Temple and Lehmann bounds for a linear potential with a Yukawa centre in the s wave

In the continuum in three dimensions, H = −∇² + V(r) (ħ = 1, mass ½), with V(r) = r − 4e^(−2r)/r. Bound the lowest level E with ℓ = 0, using N-term polynomials in r times r e^(−1.75r) or in r² times r e^(−0.7r²) as reduced radial functions. Errors are relative to the kinetic energy.

Bounds are rounded outwards (lower ones down, upper ones up), and Temple's parameter ρ is rounded down. Errors and the gap come from the printed numbers.

Temple's bound, E ≥ ⟨H⟩ − σ²/(ρ − ⟨H⟩) with σ² = ⟨H²⟩ − ⟨H⟩², follows from (H − E)(H − ρ) ≥ 0. It needs a ρ above ⟨H⟩ and no higher than the rest of this sector's spectrum. Interval arithmetic shows V ≥ 4.021 − 4.12/r. That Coulomb potential, a constant plus −b/r with b = 4.12, adds −b²/(2n + 2)² to that constant for n nodes. It therefore has its second level at 4.021 − (4.12/4)² ≈ 2.960, so take ρ = 2.9. For reference, node counting gives 1.06632021 < E < 1.06632023, with a kinetic energy near 2.68. The tables give the N-term Ritz upper bound, that state's variance and Temple bound, and Lehmann's lower bound. Brackets give errors from the middle of the node count's interval.

For u = r e^(−1.75r), Hu/u = 3.5/r − 3.0625 + r − 4e^(−2r)/r. ⟨1/r⟩ = 7/4 = 1.75, ⟨r⟩ = 6/7 ≈ 0.857143 and ⟨e^(−2r)/r⟩ = 343/484 ≈ 0.708678, so ⟨H⟩ ≈ 1.08493. The square is 12.25/r² − 21.4375/r + 16.37890625 − 6.125r + r² − 28e^(−2r)/r² + 24.5e^(−2r)/r − 8e^(−2r) + 16e^(−4r)/r², so ⟨H²⟩ ≈ 75.0313 − 37.5156 + 16.3789 − 5.2500 + 0.9796 − 109.1364 + 17.3626 − 2.0616 + 45.7333 ≈ 1.5221 and σ² ≈ 0.3450. Temple subtracts 0.3450/1.815 ≈ 0.1901.
With u normalized and ru added, the matrices of 1, H and H² are S ≈ [[1, 0.857143], [0.857143, 0.979592]], H ≈ [[1.08493, 0.823788], [0.823788, 1.83716]] and G ≈ [[1.52209, 1.70527], [1.70527, 14.4604]]. From the unrounded entries, Ritz's equation is λ² − 6.074951λ + 5.367818 ≈ 0. Lehmann's bound, the best Temple bound in the span, is the root below ρ of det(G − ρH − λ(H − ρS)), here λ² − 18.31216λ + 16.27243 ≈ 0.
N | Ritz | its σ² | its Temple bound | Lehmann
1 | 1.085 (0.70%) | 0.345 | 0.89 (6.6%) | 0.89 (6.6%)
2 | 1.0732 (0.26%) | 0.609 | 0.73 (13%) | 0.93 (5.1%)
3 | 1.0712 (0.18%) | 0.346 | 0.88 (7.0%) | 1.037 (1.1%)
4 | 1.06682 (0.019%) | 0.0493 | 1.039 (1.0%) | 1.0613 (0.19%)
6 | 1.0663287 (0.00032%) | 0.00264 | 1.0648 (0.057%) | 1.06602 (0.011%)
8 | 1.0663218 (0.000059%) | 0.000444 | 1.06607 (0.0093%) | 1.066283 (0.0014%)
At N = 8 (40 ms), the Ritz state's innermost 1% of probability carries 89% of σ², and its outermost 1% carries 1%. The node count's ρ = 3.47 would take Lehmann's bound to 1.066294 (0.00098%).

For u = r e^(−0.7r²), Hu/u = 4.2 + r − 1.96r² − 4e^(−2r)/r. ⟨r⟩ = 2√35/(7√π) ≈ 0.953654, ⟨r²⟩ = 15/14 ≈ 1.07143 and ⟨e^(−2r)/r⟩ ≈ 0.387300, so ⟨H⟩ ≈ 1.50445. The square is 17.64 + 8.4r − 15.464r² − 3.92r³ + 3.8416r⁴ − 33.6e^(−2r)/r − 8e^(−2r) + 15.68r e^(−2r) + 16e^(−4r)/r², so ⟨H²⟩ ≈ 17.64000 + 8.01070 − 16.56857 − 5.34046 + 7.35000 − 13.01329 − 1.57812 + 2.12839 + 13.12613 ≈ 11.7548 and σ² ≈ 9.4914. Temple subtracts 9.4914/1.3955 ≈ 6.801.
Adding r²u gives S ≈ [[1, 1.07143], [1.07143, 1.91327]], H ≈ [[1.50445, 1.56941], [1.56941, 5.41698]] and G ≈ [[11.7548, 4.69246], [4.69246, 26.4463]]. From the unrounded entries, Ritz's equation is λ² − 6.44498λ + 7.43044 ≈ 0. Lehmann's is λ² − 7.11642λ − 36.3789 ≈ 0.
N | Ritz | its σ² | its Temple bound | Lehmann
1 | 1.505 (16%) | 9.49 | −5.30 (238%) | −5.30 (238%)
2 | 1.504 (16%) | 9.24 | −5.12 (231%) | −3.45 (169%)
3 | 1.295 (8.5%) | 9.55 | −4.66 (214%) | −1.95 (113%)
4 | 1.28 (8.0%) | 10.22 | −5.03 (227%) | −1.53 (97%)
6 | 1.2101 (5.4%) | 10.88 | −5.23 (235%) | −1.00 (77%)
8 | 1.175 (4.1%) | 11.2 | −5.32 (238%) | −0.83 (71%)
At N = 8 (1.8 s), the Ritz state's innermost 1% of probability carries 83% of σ², and its outermost 1% carries 1%.

With ρ = 2.9, the tables give at best 1.066283 ≤ E ≤ 1.0663218, a gap of 0.0014%.